Bounds from the relative motion of a pair: 15 bosons in a 3D trap at coupling 1

In the 3D continuum and in oscillator units, 15 bosons have H = Σ (pᵢ² + rᵢ²)/2 + Σ 1/rᵢⱼ, with 105 pairs. Bound the lowest energy E.

Final and intermediate bounds are rounded outwards (lower ones down, upper ones up), with their coefficients rounded in the safe direction. Gaps come from the printed bounds.

1. Hall and Post's identity. Σ pᵢ² = ((Σ pᵢ)² + Σ (pᵢ − pⱼ)²)/15, and the same holds for positions. So H is the centre of mass, at 3/2, plus 2/15 of a sum over pairs of h = −∇² + r²/4 + 15/(2r).

2. The pair. If φu > 0 and Q = r(h − ε)(φu)/φ ≥ 0, then h ≥ ε at that angular momentum, by Barta's inequality. The polynomial u is the series solution of Q = 0, cut off and rounded down.
ε = 5.0, φ = exp(−0.11r²): Q = −ru″ − (2 − 0.44r²)u′ + (7.5 − 4.34r + 0.2016r³)u.
Then u = 1 + 3.7r gives Q ≥ 0.1 + 23.4r − 14.5r² + 0.201r³ + 0.745r⁴ ≥ r(r − 2.46)²(3.866 + 0.745r), term by term.
ε = 5.30, φ = exp(−0.195r²): Q = −ru″ − (2 − 0.78r²)u′ + (7.5 − 4.13r + 0.0979r³)u.
Then u = 1 + 3.7r + 3.9r² gives Q ≥ 0.1 + 0.22r + 16.8r² − 9.93r³ + 0.362r⁴ + 0.381r⁵ ≥ r²(r − 2.65)²(2.381 + 0.381r), term by term.
ε = 5.42, φ = exp(−0.23r²): Q = −ru″ − (2 − 0.92r²)u′ + (7.5 − 4.04r + 0.0384r³)u.
Then u = 1 + 3.75r + 4.01r² + 1.53r³ gives Q ≥ 0.025r + 0.015r² + 2.691r³ − 1.815r⁴ + 0.1539r⁵ + 0.05875r⁶ ≥ r³(r − 2.46)²(0.4429 + 0.05875r), term by term.
The first polynomial gives E ≥ 3/2 + 14·5.0 = 71.5, and the last E ≥ 3/2 + 14·5.42 = 77.38.

3. A tangent instead. 1/r is convex in r², so 1/r ≥ 3/(2d) − r²/(2d³) for any d > 0, which leaves a solvable oscillator. The sum of rᵢⱼ² is the particle number times the sum of squared distances from the centre of mass, so only the relative modes soften, to a frequency Ω. Here Ω² = 1 − 15/d³ and the constant is 157.5/d. Filling shells, the relative modes give at least 21Ω. At and near the optimized d:
d = 2.64: Ω = √(1 − 15/2.64³) ≥ 0.4298 and E ≥ 3/2 + 21·0.4298 + 157.5/2.64 ≥ 70.18
d = 3.3: Ω = √(1 − 15/3.3³) ≥ 0.7632 and E ≥ 3/2 + 21·0.7632 + 157.5/3.3 ≥ 65.25

4. A trial state. With all 15 in exp(−r²/2), the relative motion has the oscillator energy 21, half of it kinetic, and Σ⟨1/rᵢⱼ⟩ = 105·√(2/π) ≤ 83.778.

5. The upper bound. Stretching only the relative coordinates by t gives ⟨H⟩ ≤ 3/2 + 21/(2t²) + 21t²/2 + 83.778/t. At t = 1.66, E ≤ 84.72.

Result: 77.38 ≤ E ≤ 84.72. Relative to the trial energy's rise above the free level, 84.72 − 45/2 = 62.22, the gaps are 21.2% (first polynomial), 11.8% (last polynomial) and 23.4% (tangent). The pair's numerical solution, which guided each ε, would raise 77.38 to 77.98 (uncertified).

Second case. 15 bosons have H = Σ (pᵢ² + rᵢ²)/2 + Σ 2/rᵢⱼ, with 105 pairs.

1. Hall and Post's identity. Σ pᵢ² = ((Σ pᵢ)² + Σ (pᵢ − pⱼ)²)/15, and the same holds for positions. So H is the centre of mass, at 3/2, plus 2/15 of a sum over pairs of h = −∇² + r²/4 + 15/r.

2. The pair.
ε = 7.6, φ = exp(−0.1r²): Q = −ru″ − (2 − 0.4r²)u′ + (15 − 7r + 0.21r³)u.
Then u = 1 + 7.5r gives Q ≥ 105r − 49.5r² + 0.21r³ + 1.57r⁴ ≥ r(r − 3.20)²(10.25 + 1.57r), term by term.
ε = 7.92, φ = exp(−0.175r²): Q = −ru″ − (2 − 0.7r²)u′ + (15 − 6.87r + 0.1275r³)u.
Then u = 1 + 7.5r + 17.6r² + 18.1r³ gives Q ≥ 0.03r + 0.525r² + 175.3r³ − 85.39r⁴ + 2.244r⁵ + 2.307r⁶ ≥ r³(r − 3.204)²(17.027 + 2.307r), term by term.
ε = 8.04, φ = exp(−0.21r²): Q = −ru″ − (2 − 0.84r²)u′ + (15 − 6.78r + 0.0736r³)u.
Then u = 1 + 7.5r + 17.6r² + 18.2r³ + 9.16r⁴ gives Q ≥ 0.12r + 1.05r² + 0.1136r³ + 60.42r⁴ − 30.04r⁵ + 1.339r⁶ + 0.6741r⁷ ≥ r⁴(r − 3.25)²(5.720 + 0.6741r), term by term.
ε = 8.112, φ = exp(−0.245r²): Q = −ru″ − (2 − 0.98r²)u′ + (15 − 6.642r + 0.0099r³)u.
Then u = 1 + 7.5r + 17.64r² + 18.51r³ + 9.753r⁴ + 2.594r⁵ + 0.2984r⁶ gives Q ≥ 0.018r + 0.015r² + 0.00942r³ + 0.02523r⁴ + 0.00417r⁵ + 0.14050r⁶ − 0.13083r⁷ + 0.025680r⁸ + 0.0029541r⁹ ≥ r⁶(r − 1.92)²(0.03702 + 0.0029541r), term by term.
The first polynomial gives E ≥ 3/2 + 14·7.6 = 107.9, and the last E ≥ 3/2 + 14·8.112 ≥ 115.06.

3. A tangent instead. Here Ω² = 1 − 30/d³ and the constant is 315/d. Filling shells, the relative modes give at least 21Ω. At and near the optimized d:
d = 3.2: Ω = √(1 − 30/3.2³) ≥ 0.2906 and E ≥ 3/2 + 21·0.2906 + 315/3.2 ≥ 106.04
d = 4: Ω = √(1 − 30/4³) ≥ 0.7288 and E ≥ 3/2 + 21·0.7288 + 315/4 ≥ 95.55

4. A trial state. As in the last case.

5. The upper bound. Stretching only the relative coordinates by t gives ⟨H⟩ ≤ 3/2 + 21/(2t²) + 21t²/2 + 167.56/t. At t = 2.04, E ≤ 129.86.

Result: 115.06 ≤ E ≤ 129.86. Relative to the trial energy's rise above the free level, 129.86 − 45/2 = 107.36, the gaps are 20.5% (first polynomial), 13.8% (last polynomial) and 22.2% (tangent). The pair's numerical solution would raise 115.06 to 115.30 (uncertified).

Third case. 15 bosons have H = Σ (pᵢ² + rᵢ²)/2 + Σ 3/rᵢⱼ, with 105 pairs.

1. Hall and Post's identity. Σ pᵢ² = ((Σ pᵢ)² + Σ (pᵢ − pⱼ)²)/15, and the same holds for positions. So H is the centre of mass, at 3/2, plus 2/15 of a sum over pairs of h = −∇² + r²/4 + 45/(2r).

2. The pair.
ε = 9.8, φ = exp(−0.09r²): Q = −ru″ − (2 − 0.36r²)u′ + (22.5 − 9.26r + 0.2176r³)u.
Then u = 1 + 11.2r gives Q ≥ 0.1 + 242.7r − 99.68r² + 0.2176r³ + 2.437r⁴ ≥ r(r − 3.663)²(18.071 + 2.437r), term by term.
ε = 10.15, φ = exp(−0.175r²): Q = −ru″ − (2 − 0.7r²)u′ + (22.5 − 9.1r + 0.1275r³)u.
Then u = 1 + 11r + 39r² + 65r³ + 58r⁴ gives Q ≥ 0.5 + 4.4r + 5.1r² + 2.32r³ + 851r⁴ − 361r⁵ + 8.28r⁶ + 7.39r⁷ ≥ r⁴(r − 3.68)²(62.67 + 7.39r), term by term.
ε = 10.31, φ = exp(−0.22r²): Q = −ru″ − (2 − 0.88r²)u′ + (22.5 − 8.99r + 0.0564r³)u.
Then u = 1 + 11.2r + 40.5r² + 68.3r³ + 62.1r⁴ + 32.1r⁵ + 9.16r⁶ gives Q ≥ 0.1 + 0.01r + 0.818r² + 1.991r³ + 1.176r⁴ + 0.1272r⁵ + 62.61r⁶ − 30.49r⁷ + 1.810r⁸ + 0.5166r⁹ ≥ r⁶(r − 3.42)²(5.343 + 0.5166r), term by term.
The first polynomial gives E ≥ 3/2 + 14·9.8 = 138.7, and the last E ≥ 3/2 + 14·10.31 = 145.84.

3. A tangent instead. Here Ω² = 1 − 45/d³ and the constant is 472.5/d. Filling shells, the relative modes give at least 21Ω. At and near the optimized d:
d = 3.62: Ω = √(1 − 45/3.62³) ≥ 0.2266 and E ≥ 3/2 + 21·0.2266 + 472.5/3.62 ≥ 136.78
d = 4.5: Ω = √(1 − 45/4.5³) ≥ 0.7114 and E ≥ 3/2 + 21·0.7114 + 472.5/4.5 ≥ 121.43

4. A trial state. As in the last case.

5. The upper bound. Stretching only the relative coordinates by t gives ⟨H⟩ ≤ 3/2 + 21/(2t²) + 21t²/2 + 251.34/t. At t = 2.3, E ≤ 168.31.

Result: 145.84 ≤ E ≤ 168.31. Relative to the trial energy's rise above the free level, 168.31 − 45/2 = 145.81, the gaps are 20.3% (first polynomial), 15.4% (last polynomial) and 21.6% (tangent). The pair's numerical solution would raise 145.84 to 146.69 (uncertified).